Is the CCSD density matrix that of any state? CH₂N₂O₂ (SMILES N=C[N+](=O)[O-]) with N2–O1 at 1.5 Å, (8e, 8o)

The model geometry is planar Cs, with these bond lengths in Å: C–N1 1.23; C–N2 1.49; N2–O1 1.21; N2–O2 1.21; N1–H1 1.02; C–H2 1.08. Angles: N1–C–N2 123°, O1–N2–C 117°, O2–N2–C 116°, H2–C–N2 113°, H1–N1–C 115°. Dihedrals: N1–C–N2–O1 180°, H1–N1–C–N2 0°. From there N2–O1 is set to 1.5 Å, the pieces moving rigidly. H is the Coulomb Hamiltonian of 8 electrons in the 8 natural orbitals of a ¹A′ CASSCF/6-31G solution, with 15 inner orbitals (14 a′, 1 a″) kept full. This finite model is defined by its integrals in double precision, and its lower bounds say nothing about the continuum.

Orbitals (Cs labels; main atomic weights):
1 (a′): σ(C–H2); H2 1s 41%, C 2p 38%
2 (a′): σ(N2–O1); O1 2p 51%, N2 2p 32%
3 (a″): π(C–N1); N1 2p 51%, C 2p 47%
4 (a″): mixed π; O1 2p 66%, O2 2p 23%
5 (a″): π*(N–O); N2 2p 32%, O1 2p 32%, O2 2p 26%
6 (a″): π*(C–N1); C 2p 50%, N1 2p 41%
7 (a′): σ*(N2–O1); O1 2p 47%, N2 2p 28%
8 (a′): σ*(C–H2); H2 1s 56%, C 2s 20%

The determinant Φ with occupations |22220000⟩ lies at −297.2477 hartree. E is H's lowest singlet eigenvalue, in millihartree (mEh) from there, and −E will be called the correlation energy. Which positivity conditions do the CCSD moments break, and does that take the CCSD energy below E?

Energy bounds are rounded outwards (lower ones down, upper ones up), and the Hartree–Fock, MP2, CCSD and CCSD(T) energies towards E. The bounds' gaps, and the percentages that follow, come from the printed numbers.

⟨H⟩ is linear in the one- and two-electron density matrices (the moments), so its minimum under conditions that every state obeys is a lower bound, here certified in interval arithmetic. The minimizing moments are called the optimum. With annihilators a, occupations n = a†a and their total N, ⟨B†B⟩ ≥ 0 for any linear combination B of monomials aa (D), a†a† (Q) or a†a (G). For aaa (T1) or a†aa (T2), the three-electron terms cancel in ⟨B†B + BB†⟩ ≥ 0. The moments are spin-invariant, and obey the sum rules ⟨X(N − 8)⟩ = ⟨XS_z⟩ = 0 for X = 1 or a†a.

Full CI (900 ¹A′ functions) gives a state Ψ with the leading weights |22220000⟩ 0.810, |22202000⟩ 0.083, |22020200⟩ 0.027, |21211010⟩ 0.022, |20220020⟩ 0.017, |22021100⟩ 0.0079. Ψ proves E ≤ −199.119 and is numerically exact, so a lower bound's gap to that is its own slack. MP2, CCSD (iterated from the CISD amplitudes) and CCSD(T) are floating-point values for the same H, on the restricted Hartree–Fock solution that Φ relaxes to. Its HOMO–LUMO gap is 0.46 hartree. In mEh from Φ, it lies at −16.996, MP2 at −135.367, CCSD at −189.834 and CCSD(T) at −198.860.

The CCSD moments are symmetrized matrix elements between its left (Λ) and right states. They obey the sum rules and give its energy, but since the two states differ, squares need not be positive. Like the optima, they are uncertified. In this selection, n with no arrow counts both spins, and S is an orbital's spin.
rounded mean of | Ψ | CCSD | DQG+T1+T2 | DQG
n₁ | 1.981 | 1.981 | 1.981 | 1.978
n₂ | 1.924 | 1.933 | 1.920 | 1.912
n₃ | 1.910 | 1.911 | 1.909 | 1.904
n₄ | 1.775 | 1.828 | 1.777 | 1.763
n₅ | 0.230 | 0.179 | 0.229 | 0.245
n₆ | 0.085 | 0.082 | 0.085 | 0.088
n₇ | 0.077 | 0.067 | 0.080 | 0.088
n₈ | 0.019 | 0.019 | 0.019 | 0.021
a†₅↑a†₅↓a₄↓a₄↑ | −0.282 | −0.249 | −0.280 | −0.295
a†₆↑a†₆↓a₃↓a₃↑ | −0.177 | −0.176 | −0.177 | −0.182
a†₇↑a†₇↓a₂↓a₂↑ | −0.149 | −0.141 | −0.153 | −0.165
S₂·S₇ | −0.014 | −0.014 | −0.014 | −0.019
S₄·S₅ | −0.012 | −0.013 | −0.012 | −0.007

An eigenvalue is the least value of a condition's mean square over B with coefficients of norm 1. For the CCSD moments:
condition | eigenvalue | its operator B
D | −0.0012 | 0.58 a₇↓a₇↑ − 0.57 a₅↓a₅↑ + 0.36 a₆↓a₅↑ − 0.36 a₆↑a₅↓ − 0.18 a₄↓a₄↑ + …
Q | −0.0012 | 0.72 a†₄↑a†₄↓ − 0.65 a†₂↑a†₂↓ + 0.19 a†₅↑a†₅↓ + …
G | −0.0028 | 0.57 a†₂↑a₇↑ + 0.57 a†₂↓a₇↓ + 0.39 a†₄↑a₅↑ + 0.39 a†₄↓a₅↓ − 0.10 a†₄↑a₆↑ + …
T1 | −0.0011 | 0.45 a₅↓a₄↑a₂↑ + 0.42 a₇↑a₄↓a₄↑ − 0.39 a₇↑a₅↑a₄↓ + 0.39 a₇↑a₅↓a₄↑ + 0.36 a₅↓a₅↑a₂↑ + …
T2 | −0.0045 | 0.40 n₅↑a₄↑ − 0.30 n₅↓a₅↑ + 0.27 a†₂↑a₇↑a₄↑ + 0.26 n₅↓a₄↑ + 0.23 a†₂↓a₇↓a₄↑ + …

CCSD violates D, for example on orbitals 5 [π*(N–O)] and 6 [π*(C–N1)]. For B = a₆↑a₅↑, B†B = n₅↑n₆↑ has the mean 0.0047 in Ψ, but −0.0003 in CCSD.

CCSD violates Q, for example on orbitals 2 [σ(N2–O1)] and 7 [σ*(N2–O1)]. Take B₁ = a†₇↑a†₇↓ and B₂ = a†₂↑a†₂↓.
rounded mean of | Ψ | CCSD
B₁†B₁ = (1−n₇↑)(1−n₇↓) = 1 − n₇↑ − n₇↓ + n₇↑n₇↓ | 0.9484 | 0.9532
B₂†B₂ = (1−n₂↑)(1−n₂↓) = 1 − n₂↑ − n₂↓ + n₂↑n₂↓ | 0.0250 | 0.0203
B₁†B₂ = a₇↓a₇↑a†₂↑a†₂↓ = a†₂↑a†₂↓a₇↓a₇↑ | −0.1494 | −0.1406
In the last column the cross term's size exceeds the Cauchy–Schwarz limit √(0.9532×0.0203) = 0.1391. For B = B₁ + 7B₂, ⟨B†B⟩ = 0.9532 + 49×0.0203 − 14×0.1406 = −0.0205, against 0.0818 in Ψ.

CCSD violates G, for example on orbitals 2 [σ(N2–O1)], 4 [mixed π], 5 [π*(N–O)] and 7 [σ*(N2–O1)]. Take B₁ = a†₇↑a₂↓, B₂ = a†₄↑a₅↓ and B₃ = a†₂↑a₇↓.
rounded mean of | Ψ | CCSD
B₁†B₁ = n₂↓(1−n₇↑) = n₂↓ − n₂↓n₇↑ | 0.9499 | 0.9548
B₂†B₂ = (1−n₄↑)n₅↓ = n₅↓ − n₄↑n₅↓ | 0.0992 | 0.0725
B₃†B₃ = (1−n₂↑)n₇↓ = n₇↓ − n₂↑n₇↓ | 0.0265 | 0.0219
B₁†B₂ = a†₂↓a₇↑a†₄↑a₅↓ = −a†₂↓a†₄↑a₇↑a₅↓ | −0.0415 | −0.0425
B₁†B₃ = a†₂↓a₇↑a†₂↑a₇↓ = −a†₂↑a†₂↓a₇↓a₇↑ | 0.1494 | 0.1406
B₂†B₃ = a†₅↓a₄↑a†₂↑a₇↓ = −a†₂↑a†₅↓a₇↓a₄↑ | −0.0181 | −0.0180
For B = B₁ − B₂ − 7B₃, the last column gives ⟨B†B⟩ = 0.9548 + 0.0725 + 49×0.0219 + 2×0.0425 − 14×0.1406 − 14×0.0180 = −0.0350, against 0.0856 in Ψ.

CCSD violates T1, for example on orbitals 2 [σ(N2–O1)], 4 [mixed π] and 7 [σ*(N2–O1)]. Take B₁ = a₇↓a₄↑a₂↑ and B₂ = a₇↑a₄↓a₂↑ (braces are anticommutators).
rounded mean of | Ψ | CCSD
{B₁†, B₁} = n₂↑n₄↑n₇↓ + (1−n₂↑)(1−n₄↑)(1−n₇↓) = 1 − n₂↑ − n₄↑ − n₇↓ + n₂↑n₄↑ + n₂↑n₇↓ + n₄↑n₇↓ | 0.00570 | 0.00473
{B₂†, B₂} = n₂↑n₄↓n₇↑ + (1−n₂↑)(1−n₄↓)(1−n₇↑) | 0.00355 | 0.00396
{B₁†, B₂} = [n₂↑ + (1−n₂↑)]a†₄↑a†₇↓a₇↑a₄↓ = a†₄↑a†₇↓a₇↑a₄↓ | 0.00397 | 0.00450
In the last column the cross term's size exceeds the Cauchy–Schwarz limit √(0.00473×0.00396) = 0.00433. For B = B₁ − B₂, ⟨B†B + BB†⟩ = 0.00473 + 0.00396 − 2×0.00450 = −0.00031, against 0.00131 in Ψ.

CCSD violates T2, for example on orbitals 2 [σ(N2–O1)], 4 [mixed π] and 7 [σ*(N2–O1)]. Take B₁ = a†₇↓a₇↑a₄↑ and B₂ = a†₂↓a₄↑a₂↑.
rounded mean of | Ψ | CCSD
{B₁†, B₁} = n₄↑n₇↑(1−n₇↓) + (1−n₄↑)(1−n₇↑)n₇↓ = n₇↓ + n₄↑n₇↑ − n₄↑n₇↓ − n₇↑n₇↓ | 0.01719 | 0.01769
{B₂†, B₂} = n₂↑(1−n₂↓)n₄↑ + (1−n₂↑)n₂↓(1−n₄↑) | 0.00572 | 0.00474
{B₁†, B₂} = −[n₄↑ + (1−n₄↑)]a†₂↓a†₇↑a₇↓a₂↑ = −a†₂↓a†₇↑a₇↓a₂↑ | 0.00966 | 0.00922
In the last column the cross term's size exceeds the Cauchy–Schwarz limit √(0.01769×0.00474) = 0.00916. For B = B₁ − 2B₂, ⟨B†B + BB†⟩ = 0.01769 + 4×0.00474 − 4×0.00922 = −0.00023, against 0.00143 in Ψ.

The lower bounds L are:
conditions | L | gap over −E | seconds
DQ | −1563.590 | 685% | 0.3
DQG | −211.761 | 6.3% | 0.4
DQG+T1 | −203.184 | 2.0% | 1
DQG+T1+T2 | −200.201 | 0.54% | 7.9
Each comes with an identity ⟨H⟩ − L = a sum of squares, which holds for any moments that obey the sum rules. Split by condition, the certificates found give, in mEh:
certificate | moments | D | Q | G | T1 | T2 | rounding | ⟨H⟩ − L
DQ | Ψ | 655.229 | 709.241 | – | – | – | 0.001 | 1364.471
DQ | CCSD | 652.696 | 721.060 | – | – | – | 0.000 | 1373.756
DQG | Ψ | 1.364 | 1.062 | 10.214 | – | – | 0.002 | 12.642
DQG | CCSD | 1.457 | 2.041 | 18.430 | – | – | −0.001 | 21.927
DQG+T1 | Ψ | 0.772 | 0.395 | 2.219 | 0.678 | – | 0.001 | 4.065
DQG+T1 | CCSD | 0.539 | 0.571 | 11.011 | 1.230 | – | −0.001 | 13.350
DQG+T1+T2 | Ψ | 0.001 | 0.001 | 0.603 | 0.004 | 0.471 | 0.002 | 1.082
DQG+T1+T2 | CCSD | 0.006 | 0.008 | 4.069 | 0.056 | 6.228 | 0.000 | 10.367

CCSD is at least 9.285 mEh above E (about 4.7% of −E), although no state has its moments. CCSD(T) is at least 0.259 mEh above E (about 0.13% of −E). MP2 is at least 63.752 mEh above E (about 32% of −E).